Closed-walk bounds for the Kitaev model on a modulated honeycomb lattice, K = (3, 1)

Spins 1/2, with their three Pauli matrices Γ, sit on an infinite honeycomb lattice with a periodic pattern of couplings. Its 2D cell has six sites (A1 to A3, B, C1, C2), and B(0,−1) is B shifted by (0,−1) cells. Each cell's nine bonds form two symmetry classes:
class 1, K₁ = 3: A1–B, A2–B(0,−1), A3–B (making three-arm stars)
class 2, K₂ = 1: A1–C1, A1–C2(1,0), A2–C1, A2–C2, A3–C1(−1,1), A3–C2 (making a connected net)
A site uses a different Γ for each of its bonds in H = Σ K ΓᵢΓⱼ. Bound the ground-state energy per site, e, without assuming a flux sector.

Bounds are rounded outwards (lower ones down, upper ones up), and any percentage after “over” down. Gaps come from the printed bounds.

Kitaev's mapping turns H into free Majorana fermions with conserved bond signs uᵢⱼ = −uⱼᵢ = ±1. For the best signs, e = −⟨|ε|⟩/2, averaged over the eigenvalues ε of Mᵢⱼ = iKuᵢⱼ. Row sums show |ε| ≤ 9. The moments μₙ = ⟨εⁿ⟩ count closed walks, and odd loops cancel against their reverses. Let w₁, w₂, w₃ be the mean product of iu around these loops, from −1 (π flux) to 1:
w₁: A1–B–A3–C2–A2–C1, three hexagons a cell
w₂: A1–B–A3–C2–A2–C1–A3(1,−1)–B(1,−1)–A2(1,0)–C2(1,0), six decagons a cell
w₃: A1–C1–A2–C2–A3–B–A2(0,1)–C1(0,1)–A3(1,0)–C2(1,0), three decagons a cell
With ΣK² = 11 at A1, 27 at B and 3 at C1,
  μ₂ = 11
  μ₄ = 287
  μ₆ = 8271 + 54w₁
  μ₈ = 241471 + 3168w₁
  μ₁₀ = 7071711 + 147960w₁ + 1620w₂ + 90w₃

Cauchy–Schwarz gives e ≥ −√μ₂/2 ≥ −1.6584. An even polynomial that touches t = |ε| from above at 3/2 and 11/2 uses more:
  249381 + 140860t² − 4688t⁴ + 64t⁶ − 362208t = (2t − 3)²(2t − 11)²(229 + 56t + 4t²) ≥ 0.
Averaging gives 362208⟨|ε|⟩ ≤ 982729 + 3456w₁, which is at most 986185, at w₁ = 1. So e ≥ −986185/724416 > −1.3614.

For a trial sector, take u = 1 along each bond as listed, but −1 on A1–C1 and A2–C2, repeated in every cell. Then w₁ = 1, w₂ = 1 and w₃ = 1, and this sector has μ₄ = 287 and μ₆ = 8325. Hölder's inequality gives e ≤ −√(μ₂³/μ₄)/2 ≤ −1.0767, and polynomials under |ε| of degree 8, 12, 16, 20 and 60 give −1.2694, −1.3078, −1.3216, −1.3307 and −1.3375. An uncertified band sum is −1.3379.

Any even polynomial above |ε| on [0, 9] bounds e from below once every loop is given its worst flux. A linear program picks one of each degree, and Sturm's theorem checks it. An entry keeps the bound of an earlier polynomial, of the same or a lower degree, where that is higher. The last two columns describe the uncertified optimum, and like the gap they use the loop relations.
degree | loop types | e ≥ | with loop relations | relative gap to −1.3375 | touches at t | w₁, w₂, w₃
2 | 0 | −1.6584 | −1.6584 | 24% | 3.3 | –
4 | 0 | −1.5681 | −1.5681 | 17% | 2.9, 9.0 | –
6 | 1 | −1.3596 | −1.3596 | 1.7% | 1.4, 5.4 | 1
8 | 1 | −1.3579 | −1.3579 | 1.5% | 1.4, 5.4, 9.0 | 1
10 | 3 | −1.3526 | −1.3526 | 1.1% | 1.3, 4.1, 5.4 | 1, 1, 1
12 | 6 | −1.3517 | −1.3517 | 1.1% | 1.3, 3.8, 5.4, 9.0 | 1, 1, 1
14 | 15 | −1.3434 | −1.3417 | 0.31% | 0.9, 1.8, 5.3, 5.6 | 1, 1, 1
16 | 27 | −1.3434 | −1.3416 | 0.31% | 0.9, 1.8, 5.3, 5.6 | 1, 1, 1
18 | 79 | −1.3434 | −1.3411 | 0.27% | 0.9, 1.7, 4.6, 5.3, 5.6 | 1, 1, 1
20 | 174 | −1.3434 | −1.3410 | 0.26% | 0.9, 1.7, 4.3, 5.3, 5.6 | 1, 1, 1
The 15734 loop relations at degree 20 are among the linear inequalities that follow when two loops' signs fix that of a third.

The best lower bound is the table's entry for degree 20 with loop relations, from a separate polynomial that isn't printed. So −1.3410 ≤ e ≤ −1.3375. At degree 20 with the loop relations, w₁ ≤ 0.77 would force e ≥ −1.3372, so over 88% of those hexagons have zero flux; and w₂ ≤ 0.68 would force e ≥ −1.3373, so over 84% of those decagons have zero flux; and w₃ ≤ 0.63 would force e ≥ −1.3373, so over 81% of those decagons have zero flux.